A one-dimensional cluster ABCD with contact forces

The real line holds one particle A of mass 1, one particle B of mass 2, one particle C of mass 9 and a fixed centre D. H = Σpᵢ²/2mᵢ + Σgᵢⱼδ(xᵢ − xⱼ) over six pairs (ħ = 1), where g(AB) = 1, g(AC) = −4, g(AD) = −2, g(BC) = 0, g(BD) = −1 and g(CD) = −1. Is ABCD stable, and where is the bottom E of its spectrum?

Decimal bounds are rounded outwards (lower ones down, upper ones up). Percentages come from the printed bounds.

A pair of reduced mass μ has the cusp exp(−κ|x|), with κ = −μg: κ(AB) = −1 × 2/3 = −2/3, κ(AC) = 4 × 9/10 = 18/5, κ(AD) = 2 × 1 = 2, κ(BC) = 0 × 18/11 = 0, κ(BD) = 1 × 2 = 2 and κ(CD) = 1 × 9 = 9. So AC is bound at −½ × 18/5 × 4 = −36/5, AD is bound at −½ × 2 × 2 = −2, BD is bound at −½ × 2 × 1 = −1 and CD is bound at −½ × 9 × 1 = −9/2.

Share each particle's kinetic energy equally among its attractive pairs (two for A, one for B, two for C), which then have reduced masses μ(AC) = 9/5, μ(AD) = 2, μ(BD) = 2 and μ(CD) = 18. Dropping the AB repulsion leaves E ≥ −Σμg²/2 = −142/5 = −28.4000.

Barta: E is at least the least Hψ/ψ of any positive ψ. The product ψ of the six cusps cancels every δ, and decays in each gap at the rate a = Σκ of the pairs spanning it. With vᵢ = −∂ᵢ ln ψ/mᵢ, the twelve orderings up to reflection have
ordering | a | v | Hψ/ψ = −Σ½mv² | probability, rounded to sum to 1
ABCD | 74/15, 38/5, 13 | −74/15, −4/3, −3/5, 0 | −467/30 | 0.0349
ABDC | 74/15, 38/5, 63/5 | −74/15, −4/3, 0, 7/5 | −683/30 | 0.0360
ACBD | 74/15, 31/3, 13 | −74/15, −3/5, −4/3, 0 | −467/30 | 0.0257
ACDB | 74/15, 31/3, 4/3 | −74/15, −3/5, 0, 2/3 | −427/30 | 0.2502
ADBC | 74/15, 209/15, 63/5 | −74/15, 0, 2/3, 7/5 | −643/30 | 0.0196
ADCB | 74/15, 209/15, 4/3 | −74/15, 0, 7/5, 2/3 | −643/30 | 0.1855
BACD | 4/3, 38/5, 13 | −2/3, −94/15, −3/5, 0 | −217/10 | 0.1291
BADC | 4/3, 38/5, 63/5 | −2/3, −94/15, 0, 7/5 | −289/10 | 0.1332
BCAD | 4/3, 209/15, 13 | −2/3, −7/5, 14/15, 0 | −97/10 | 0.0704
BDAC | 4/3, 31/3, 63/5 | −2/3, 0, −34/15, 7/5 | −71/6 | 0.0980
CABD | 63/5, 31/3, 13 | −7/5, 34/15, −4/3, 0 | −79/6 | 0.0100
CBAD | 63/5, 209/15, 13 | −7/5, −2/3, 14/15, 0 | −97/10 | 0.0074
The least value, in BADC, proves E ≥ −289/10 = −28.9000. The probabilities go as 1/Πa, and averaging with their unrounded values gives E ≤ −18.4167.

The v need not be a gradient. Squaring ∂ᵢ + mᵢvᵢ proves E ≥ −max Σ½mv² whenever the separation speeds of two neighbours, before and after their exchange, add up to at least −2g: −2 for AB, 8 for AC, 4 for AD, 0 for BC, 2 for BD and 2 for CD. The centre D keeps v = 0. The optimum rounds to this, with v reversed and negated in mirror images.
ordering | v | Σ½mv²
ABCD | −5.28, −1.69, −0.73, 0 | 19.19335
ABDC | −4.37, −1.6, 0, 1.27 | 19.3665
ACBD | −5.37, −0.69, −1.65, 0 | 19.2834
ACDB | −5.77, −0.75, 0, 0.35 | 19.3002
ADBC | −4.61, 0, 0.4, 1.37 | 19.2321
ADCB | −4.94, 0, 1.25, 0.28 | 19.31145
BACD | −0.19, −5.78, −0.75, 0 | 19.27155
BADC | −0.18, −4.95, 0, 1.25 | 19.3149
BCAD | −0.37, −2.03, 0.94, 0 | 19.12275
BDAC | −0.44, 0, −0.95, 2.03 | 19.1889
CABD | −1.87, 1.45, −1.56, 0 | 19.2209
CBAD | −2.06, −0.4, 0.61, 0 | 19.44225
In ADCB, for instance, AD has 4.94 − 0.94 = 4 with DACB, DC has 1.25 + 0.75 = 2 with ACDB and CB has −0.97 + 0.97 = 0 with ADBC. Hence E ≥ −19.44225.

For an upper bound, let the rate in a gap depend freely on the two groups that it separates: a = 5.3 for A–BCD, 0.24 for B–ACD, 13.3 for C–ABD, 12.8 for D–ABC, 5.7 for AB–CD, 12.2 for AC–BD and 13.7 for AD–BC.
ordering | probability, rounded to sum to 1 | v | Σ½mv² | contacts Σga
ABCD | 0.0089 | −5.3, −0.2, −71/90, 0 | 16.89 | 5.3 − 12.8 = −7.5
ABDC | 0.0085 | −5.3, −0.2, 0, 133/90 | 23.91 | 5.3 − 5.7 − 13.3 = −13.7
ACBD | 0.0041 | −5.3, −23/30, −0.3, 0 | 16.78 | −21.2 − 12.8 = −34
ACDB | 0.2210 | −5.3, −23/30, 0, 0.12 | 16.70 | −21.2 − 12.2 − 0.24 = −33.64
ADBC | 0.0036 | −5.3, 0, 0.2, 133/90 | 23.91 | −10.6 − 13.7 = −24.3
ADCB | 0.1968 | −5.3, 0, 673/450, 0.12 | 24.12 | −10.6 − 13.7 = −24.3
BACD | 0.1959 | −0.12, −5.46, −71/90, 0 | 17.72 | 0.24 − 22.8 − 12.8 = −35.36
BADC | 0.1885 | −0.12, −5.46, 0, 133/90 | 24.75 | 0.24 − 11.4 − 13.3 = −24.46
BCAD | 0.0815 | −0.12, −673/450, 0.9, 0 | 10.48 | −54.8 − 25.6 = −80.4
BDAC | 0.0881 | −0.12, 0, −1.1, 133/90 | 10.45 | −0.24 − 24.4 − 53.2 = −77.84
CABD | 0.0016 | −133/90, 1.1, −0.3, 0 | 10.52 | −53.2 + 12.2 − 12.8 = −53.8
CBAD | 0.0015 | −133/90, −0.2, 0.9, 0 | 10.27 | 13.7 − 25.6 = −11.9
The unrounded entries give E ≤ −18.7878, and sums of 3, 8 and 24 such functions give −18.8517, −18.9154 and −18.9472 (0.82 s).

Against E ≤ −18.9472, relative gaps are 50% for shared kinetic energy, 53% for Barta and 1.8% for the unrounded v, whose bound is −19.2818 (20 ms). Dropping the AB repulsion lowers that to −20.188.

The same bound on the fragments gives thresholds of at least −19.2020 for B + ACD, −41/5 for AC + BD, at least −7.2001 for D + ABC, −11/2 for A + BCD, −9/2 for AB + CD, at least −2.2950 for C + ABD and −2 for AD + BC. The upper bound is not below the value for B + ACD, so stability is left open.